Lower bounds from smaller clusters, for charges (−1, −2, +5, −1, −1) of masses (2, 2, 1.5, 1, 1) in a plane

Five point charges move in a continuous plane, with H = Σ pᵢ²/2mᵢ + Σᵢ<ⱼ qᵢqⱼ/rᵢⱼ and ħ = 1. Particles 1 to 5 have charges −1, −2, +5, −1, −1 and masses 2, 2, 1.5, 1, 1. E is the bottom of the spectrum, at zero total momentum, with identical particles symmetric in space. Labels such as 13 name groups of particles. Bound E by splitting H.

Bounds are rounded outwards (lower ones down, upper ones up). Gaps, and percentages of them, come from the printed numbers.

If H is split into pieces, E is at least the sum of their ground energies. An attraction −g/r with kinetic energy νk²/2, where the momentum k is conjugate to the separation, has the ground energy −2g²/ν. An isolated pair has ν = 1/mᵢ + 1/mⱼ:
attracting pairs | g | ν | energy alone
13 | 5 | 7/6 | −300/7
23 | 10 | 7/6 | −171.4
34, 35 | 5 | 5/3 | −30

Drop the repulsions (12, 14, 15, 24, 25, 45) and divide each particle's kinetic energy equally among its attractions. Rounded down, the pairs get ν₁₃ = ν₂₃ = 2/3; ν₃₄ = ν₃₅ = 7/6, so E ≥ −2[25/(2/3) + 100/(2/3) + 2 × 25/(7/6)] ≥ −460.72. Better, particle 3 gives 0.08 to 13 and 0.92 to 23. Then ν₁₃ = 0.5533; ν₂₃ = 1.113; ν₃₄ = ν₃₅ = 1, and E ≥ −2[25/0.5533 + 100/1.113 + 2 × 25/1] ≥ −370.07.

At zero total momentum p₁ can be eliminated, and any combination Σcₙpₙ with cⱼ − cᵢ = 1 (and c₁ = 0) is conjugate to the separation of i and j. A semidefinite program picks
k₁₃ = 0.834p₂ + p₃ + 0.723p₄ + 0.723p₅, ν₁₃ = 0.909
k₂₃ = −0.566p₂ + 0.434p₃ − 0.014p₄ − 0.014p₅, ν₂₃ = 1.123
k₃₄ = −0.049p₂ − 0.127p₃ + 0.873p₄ + 0.01p₅, ν₃₄ = 1.342
k₃₅ = −0.049p₂ − 0.127p₃ + 0.01p₄ + 0.873p₅, ν₃₅ = 1.342
To three decimals, Σνk² is 0.998p₂² + 1.164p₃² + 1.498p₄² + 1.498p₅² + 0.998p₂·p₃ + 0.998p₂·p₄ + 0.998p₂·p₅ + p₃·p₄ + p₃·p₅ + 0.998p₄·p₅, and twice the kinetic energy is p₂² + 1.167p₃² + 1.5p₄² + 1.5p₅² + p₂·p₃ + p₂·p₄ + p₂·p₅ + p₃·p₄ + p₃·p₅ + p₄·p₅. Unrounded, the latter minus the former is positive semidefinite. So E ≥ −2[25/0.909 + 100/1.123 + 2 × 25/1.342] ≥ −307.62.

A triple can also keep part of a repulsion. Each takes a positive part of the kinetic form, which fixes its three ν (rounded here, with their shares of the isolated values; the rest of each is spent in triples that lack that pair). Its energy is at least inf (hφ)/φ for its Hamiltonian h and any φ > 0 (Barta). Here log φ is a polynomial of 255 terms in compactified distances, and Bernstein expansions verify the infimum. With optimized shares:
123: potential −3.05/r₁₃ − 5.3/r₂₃ + 2/r₁₂, with ν₁₃ = 0.6195 (53%), ν₂₃ = 0.6183 (53%), ν₁₂ = 0.3908 (39%). Its pair 23 alone would have −90.86, and the triple is above −100.067.
134 (and likewise 135): potential −0.975/r₁₃ − 1.35/r₃₄ + 1/r₁₄, with ν₁₃ = 0.2329 (20%), ν₃₄ = 0.4587 (28%), ν₁₄ = 0.2944 (20%). Its pair 13 alone would have −8.163, and the triple is above −9.994.
234 (and likewise 235): potential −2.35/r₂₃ − 2.65/r₃₄ + 2/r₂₄, with ν₂₃ = 0.2722 (23%), ν₃₄ = 0.6584 (40%), ν₂₄ = 0.4484 (30%). Its pair 23 alone would have −40.58, and the triple is above −43.660.
345: potential −1/r₃₄ − 1/r₃₅ + 1/r₄₅, with ν₃₄ = 0.3620 (22%), ν₃₅ = 0.3620 (22%), ν₄₅ = 0.3637 (18%). Its pair 34 alone would have −5.525, and the triple is above −6.241.
So E ≥ −100.067 − 2 × 9.994 − 2 × 43.660 − 6.241 ≥ −213.62.

From above, 300 correlated Gaussians give E ≤ −208.13, in ball arithmetic. Relative to that energy:
pieces | E ≥ | gap | seconds
pairs, equal shares | −460.72 | 121% | –
pairs, tuned shares | −370.07 | 78% | –
pairs, mixed momenta | −307.62 | 48% | 0.03
triples | −213.62 | 2.6% | 170
Thus −213.62 ≤ E ≤ −208.13, from the row for triples. Triples close 94% of the gap that pairs leave.

The rest is uncertified. The triples' own trial energies add up to −211.99, so up to about 30% of their gap comes from bounding them, and the rest from the splitting. With the repulsions dropped, the best triples would give about −303. In the Gaussian state the repulsion is 23.6 (12), 10.5 (14, 15), 25.8 (24, 25) and 3.74 (45), or 64% of the pairs' gap of 99.49. Each triple's mean in that state exceeds its bound. The last column is the loss, relative to |E|, of the best splitting without that triple and its copies.
triple | mean | excess, over all copies | loss without it
123 | −98.640 | 1.427 | 14%
134 (×2) | −9.322 | 1.344 | 5.5%
234 (×2) | −42.588 | 2.144 | 17%
345 | −5.679 | 0.562 | 1.8%

The relaxations' optimal ⟨1/r⟩, beside the Gaussian state's:
pairs | coupling | pairs' optimum | triples' optimum | Gaussians
12 | +2 | dropped | 11 | 11.8
13 | −5 | 22.0 | 14 | 14.1
14, 15 | +1 | dropped | 4.8 | 5.26
23 | −10 | 35.6 | 34 | 33.8
24, 25 | +2 | dropped | 6.4 | 6.44
34, 35 | −5 | 14.9 | 7.8 | 7.09
45 | +1 | dropped | 3.3 | 3.74